An electron in a disc with a magnetic field: hypervirial bounds

In effective atomic units, H = ½(−i∇ + A)² acts in the 2D continuum region r < 1, with ψ = 0 at r = 1. The vector potential A_φ = 2r describes a uniform field B = 4. States go as e^(imφ). Use moments of the density to locate E, the lowest level with m = 1, and its force on the wall at r = R = 1, meaning −∂E/∂R at fixed potential. Levels are counted within that sector.

Bounds, including intermediate ones, are rounded outwards (lower ones down, upper ones up), and the e at which the search starts is rounded down. Gaps come from the printed numbers.

Here ½(m/r + A_φ)² = 0.5/r² + 2 + 2r². With r = x and e = 2E, u = √r × (radial function) obeys −u″ + Qu = eu, where Q = (3/4)/x² + 4 + 4x². Let ∫u² dx = 1 and w = u′(1)². For g(0) = 0, the commutator with g∂ + ∂g gives ⟨Dg⟩ = g(1)w, where Dg = ½g‴ + 2(e − Q)g′ − Q′g. So
  g = x: w = 2e − 8 − 16⟨x²⟩
  g = x²: w = 4e⟨x⟩ − (3/2)⟨1/x⟩ − 16⟨x⟩ − 24⟨x³⟩
  g = x³: w = 6e⟨x²⟩ − 24⟨x²⟩ − 32⟨x⁴⟩
  g = x⁴: w = 8e⟨x³⟩ + (15/2)⟨x⟩ − 32⟨x³⟩ − 40⟨x⁵⟩
  g = x⁵: w = 10e⟨x⁴⟩ + 24⟨x²⟩ − 40⟨x⁴⟩ − 48⟨x⁶⟩
  g = x⁶: w = 12e⟨x⁵⟩ + (105/2)⟨x³⟩ − 48⟨x⁵⟩ − 56⟨x⁷⟩
  g = x⁷: w = 14e⟨x⁶⟩ + 96⟨x⁴⟩ − 56⟨x⁶⟩ − 64⟨x⁸⟩
  g = x⁸: w = 16e⟨x⁷⟩ + (315/2)⟨x⁵⟩ − 64⟨x⁷⟩ − 72⟨x⁹⟩
If Dg > 0 inside and g(1) ≤ 0, the two sides have opposite signs, so no level has that e. Dg is linear in e, so checking two energies excludes all between. The windows below are placed knowing the levels, from local-energy bounds.

Since 2 + 2r² ≥ 2, and the lowest level without it is at least 7.34, E ≥ 9.340. The search therefore starts at e = 18.

g = 2x − 7x² + 47x³ − 190x⁴ + 313x⁵ − 224x⁶ + 59x⁷ has g(1) = 0 and
  x·Dg = e(4x − 28x² + 282x³ − 1520x⁴ + 3130x⁵ − 2688x⁶ + 826x⁷) + 21/2 − 16x − 1313x² + 6352x³ − 5512x⁴ − 8360x⁵ + 18352x⁶ − 18328x⁷ + 12544x⁸ − 3776x⁹.
At e = 18 that is 21/2 + 56x − 1817x² + 11428x³ − 32872x⁴ + 47980x⁵ − 30032x⁶ − 3460x⁷ + 12544x⁸ − 3776x⁹, which stays above 0.43 on 0 < x < 1, coming closest near x = 0.82.
At e = 19 that is 21/2 + 60x − 1845x² + 11710x³ − 34392x⁴ + 51110x⁵ − 32720x⁶ − 2634x⁷ + 12544x⁸ − 3776x⁹, which stays above 0.46 on 0 < x < 1, coming closest near x = 0.48.
This excludes 18 ≤ e ≤ 19.

g = 13x − 24x² + 269x³ − 990x⁴ + 1078x⁵ − 588x⁷ + 242x⁸ has g(1) = 0 and
  x·Dg = e(26x − 96x² + 1614x³ − 7920x⁴ + 10780x⁵ − 8232x⁷ + 3872x⁸) + 36 − 104x − 7041x² + 19208x³ + 32256x⁴ − 108176x⁵ + 77715x⁶ − 18816x⁷ − 15488x⁸ + 37632x⁹ − 17424x¹⁰.
At e = 19 that is 36 + 390x − 8865x² + 49874x³ − 118224x⁴ + 96644x⁵ + 77715x⁶ − 175224x⁷ + 58080x⁸ + 37632x⁹ − 17424x¹⁰, which stays above 0.57 on 0 < x < 1, coming closest near x = 0.25.
At e = 19.5 that is 36 + 403x − 8913x² + 50681x³ − 122184x⁴ + 102034x⁵ + 77715x⁶ − 179340x⁷ + 60016x⁸ + 37632x⁹ − 17424x¹⁰, which stays above 0.38 on 0 < x < 1, coming closest near x = 0.52.
This excludes 19 ≤ e ≤ 19.5.

g = 3x − x² − 302x³ + 1374x⁴ − 2323x⁵ + 1715x⁶ − 466x⁷ has g(1) = 0 and
  x·Dg = e(6x − 4x² − 1812x³ + 10992x⁴ − 23230x⁵ + 20580x⁶ − 6524x⁷) + 3/2 − 24x + 10321x² − 48552x³ + (92187/2)x⁴ + 57848x⁵ − 137280x⁶ + 137600x⁷ − 96040x⁸ + 29824x⁹.
At e = 29 that is 3/2 + 150x + 10205x² − 101100x³ + (729723/2)x⁴ − 615822x⁵ + 459540x⁶ − 51596x⁷ − 96040x⁸ + 29824x⁹, which stays above 0.67 on 0 < x < 1, coming closest near x = 0.39.
At e = 36 that is 3/2 + 192x + 10177x² − 113784x³ + (883611/2)x⁴ − 778432x⁵ + 603600x⁶ − 97264x⁷ − 96040x⁸ + 29824x⁹, which stays above 0.92 on 0 < x < 1, coming closest near x = 0.75.
This excludes 29 ≤ e ≤ 36.

Local-energy bounds show that the lowest level is the only one between e = 19.5 and 29, with the next Δ ≈ 34.6 higher. For each degree of g, linear programs extend chains of excluded windows inwards from those two values until the steps become small, each aimed part of the way to the known level and checked exactly. On what is left, any g with g(1) = 1 puts w between the extremes of Dg.
degree | new windows | e ≥ | e ≤ | gap/Δ | w ≥ | w ≤ | seconds
4 | 0 | 19.5 | 29.0 | 0.27 | 25 | 45 | 0.06
6 | 0 | 19.5 | 29.0 | 0.27 | 25 | 45 | 0.08
8 | 9 | 19.6 | 21.0 | 0.040 | 26.1 | 28.7 | 0.3
10 | 12 | 19.90 | 20.04 | 0.0040 | 26.60 | 26.87 | 0.4
12 | 14 | 19.9933 | 20.0007 | 2.1e-4 | 26.775 | 26.791 | 0.6
14 | 4 | 19.9961 | 20.0007 | 1.3e-4 | 26.7814 | 26.7901 | 0.4
16 | 8 | 19.9984 | 20.0003 | 5.5e-5 | 26.7858 | 26.7894 | 0.7
The best of these give 9.99920 ≤ E ≤ 10.00015, and the force w/(2R³) = w/2 lies between 13.3929 and 13.3947.

The eigenfunction has e ≈ 20.00, ⟨x⟩ ≈ 0.5455 and ⟨x²⟩ ≈ 0.3257 (uncertified), so the first relation reads w ≈ 40.00 − 8.00 − 5.21 ≈ 26.8.